Moment hierarchy for the spin-1/2 XY model on the columnar dimer square lattice, J = (1, 0.5, 0.2)

Spins 1/2 with Pauli matrices X, Y, Z sit on the infinite columnar dimer square lattice. Its 2D cell has two sites (A1, A2), and A2(−1,0) is A2 shifted by (−1,0) cells. Each cell's four bonds form three symmetry classes:
class 1, J₁ = 1: A1–A2 (making dimers)
class 2, J₂ = 0.5: A1–A2(−1,0) (making dimers)
class 3, J₃ = 0.2: A1–A1(0,1), A2–A2(0,1) (making chains)
H = Σ J (XᵢXⱼ + YᵢYⱼ) counts each bond once. Bound the ground-state energy per site, e.

Bounds and proved ranges are rounded outwards (lower ends down, upper ends up). Gaps and percentages come from the printed numbers.

Let t₁, t₂, t₃ be the means of ⟨XX + YY⟩ over each class. Then e = 0.5 t₁ + 0.25 t₂ + 0.2 t₃. Averaged over spin rotations about z, a bond has ⟨XX⟩ = ⟨YY⟩ = t/2. Squares give a first bound. Products are symmetrized, so that anticommuting strings cancel, and a string outside H is bounded by ±1.
Call A1 site 0 and A2, A2(−1,0), A1(0,1), A1(0,−1) sites 1 to 4, with T₁ = X₀X₁+Y₀Y₁, T₂ = X₀X₂+Y₀Y₂ and T₃ = X₀X₃+X₀X₄+Y₀Y₃+Y₀Y₄. For V = 3.1 + T₁ + 0.5 T₂ + 0.2 T₃,
  0 ≤ V² = 9.61 + 6.2 T₁ + 3.1 T₂ + 1.24 T₃ + T₁² + T₁T₂ + 0.4 T₁T₃ + 0.25 T₂² + 0.2 T₂T₃ + 0.04 T₃².
On average T₁ = t₁, T₂ = t₂, T₃ = 2t₃, T₁² ≤ 4, T₁T₂ ≤ 2, T₁T₃ ≤ 4, T₂² ≤ 4, T₂T₃ ≤ 4 and T₃² ≤ 12, so 6.2 t₁ + 3.1 t₂ + 2.48 t₃ ≥ −19.49.
Multiplying by 5/62 gives e ≥ −1.5718.

Any state bounds e from above. These repeat a unit along the given cell vectors, perhaps with commuting or disjoint gates on top, so that interval arithmetic can evaluate them on the infinite lattice.
optimized unit | repeated by | e ≤
four unentangled spins | (1,0) (0,2) | −0.95 + 10⁻⁶
four spins with 8 commuting gates exp(−iθSᶻSᶻ), one a bond, in local axes | (1,0) (0,2) | −1.1070
two 12-site clusters | (2,−4) (1,4) | −1.1137
two 12-site clusters joined by six 4-site gates | (2,−4) (1,4) | −1.1225

The matrix ⟨P†Q⟩ over any list of operators is positive semidefinite in every state. A ground state averaged over symmetries keeps its energy, so entries can be equated under translations and 4 point operations, and many vanish or coincide by spin symmetries and time reversal. Optimizing over the remaining entries, or moments, is a semidefinite program, whose dual certificate is verified in interval arithmetic. The list is centred on A1, with 1 included, and reach is the sum of an operator's sites' distances from the centre, in bonds. For example, with A1, A2, A2(−1,0), A1(0,1) as sites 0 to 3, the matrix's real part includes
P \ Q | X₀ | X₁ | X₂ | iZ₀Y₂ | iZ₀Y₃
X₀ | 1 | (1/2)t₁ | (1/2)t₂ | (1/2)t₂ | (1/2)t₃
X₁ | (1/2)t₁ | 1 | ⟨X₁X₂⟩ | 0 | 0
X₂ | (1/2)t₂ | ⟨X₁X₂⟩ | 1 | −⟨Z₀Z₂⟩ | 0
iZ₀Y₂ | (1/2)t₂ | 0 | −⟨Z₀Z₂⟩ | 1 | ⟨Y₂Y₃⟩
iZ₀Y₃ | (1/2)t₃ | 0 | 0 | ⟨Y₂Y₃⟩ | 1

rung | operators added (how many) | moments | e ≥ | relative gap to −1.1225 | uncertified t₁, t₂, t₃ | seconds
1 | X, Y, Z to reach 1 (15); H's own bond strings to reach 1 (8) | 14 | −1.3454 | 20% | −1.49, −1.34, −1.34 | <0.1
2 | X, Y, Z to reach 3 (75); H's own bond strings to reach 5 (72) | 240 | −1.3454 | 20% | −1.49, −1.34, −1.34 | <0.1
3 | other Pauli strings on bonds to reach 3 (112) | 500 | −1.1780 | 4.9% | −1.56, −0.96, −0.78 | 0.3
4 | products of spins two steps apart to reach 2 (126) | 1214 | −1.1678 | 4.0% | −1.57, −0.92, −0.76 | 1
5 | three-spin products to reach 2 (162) | 1329 | −1.1652 | 3.8% | −1.58, −0.90, −0.75 | 2
6 | X, Y, Z to reach 6 (255); H's own bond strings to reach 7 (128); other Pauli strings on bonds to reach 5 (252); three-spin products to reach 4 (594) | 6817 | −1.1510 | 2.5% | −1.58, −0.87, −0.72 | 76
Three-spin products live on connected triples.

Starting from rung 5's −1.1652, each group of operators is either dropped or extended by one shell, and the extensions' gains were used to choose rung 6:
operators | e ≥ if dropped | next reach (how many) | moments | e ≥ if extended
X, Y, Z | −1.1784 | 4 (123) | 1923 | −1.1606
H's own bond strings | −1.1655 | 7 (128) | 1736 | −1.1645
other Pauli strings on bonds | −1.1763 | 5 (252) | 2155 | −1.1601
products of spins two steps apart | −1.1714 | not run | – | –
three-spin products | −1.1678 | 3 (486) | 1736 | −1.1626
Dropping X, Y, Z costs most, 0.0132 or 31% of that rung's gap. Of the extensions that were run, that of other Pauli strings on bonds gains most, 0.0051 or 12% of that rung's gap.

Rung 6 raises the −1.5718 worked out above to −1.1510, with a separate certificate that isn't printed. So −1.1510 ≤ e ≤ −1.1225, which is 0.1725 to 0.2010 below the unentangled state's −0.95. Quantum Monte Carlo on 960 sites at temperature 1/10 gives an uncertified −1.1338 ± 0.0005, 60% of the way from the lower bound to the upper. Minimizing and maximizing a mean under rung 5 and e ≤ −1.1225 bounds it too.
symmetry-averaged mean | rung 6, uncertified | best trial state | proved range
t₁ | −1.579 | −1.534 | −1.869 to −1.248
t₂ | −0.867 | −0.844 | −1.284 to −0.407
t₃ | −0.724 | −0.722 | −1.056 to −0.253
XX on A1–A2(0,1) (2 steps) | 0.353 | not run | 0.120 to 0.512
XX on A1–A2(−1,1) (2 steps) | 0.319 | not run | 0.063 to 0.503
XX on A1–A1(1,1) (3 steps) | −0.314 | not run | −0.510 to −0.055
XX on A1–A2(0,2) (3 steps) | −0.287 | not run | not run
XX on A1–A1(1,2) (4 steps) | 0.289 | not run | not run

At other values of J₃, rung 5 and a state with commuting gates, its repeating unit and angles chosen afresh for each row, give these bounds, beside the rung's uncertified means:
J₃ | e ≥ | e ≤ | relative gap | t₁ | t₂ | t₃ | XX on A1–A2(0,1)
−0.4 | −1.3404 | −1.2775 | 4.9% | −1.41 | −0.99 | 0.97 | −0.45
−0.2 | −1.1652 | −1.1070 | 5.3% | −1.58 | −0.90 | 0.75 | −0.36
0 | −1.0783 | −1.0016 | 7.7% | −1.82 | −0.67 | 0.00 | 0.00
0.4 | −1.3404 | −1.2775 | 4.9% | −1.41 | −0.99 | −0.97 | 0.45
0.6 | −1.5450 | −1.4737 | 4.8% | −1.31 | −1.00 | −1.07 | 0.48
1 | −1.9931 | −1.9014 | 4.8% | −1.18 | −0.97 | −1.16 | 0.49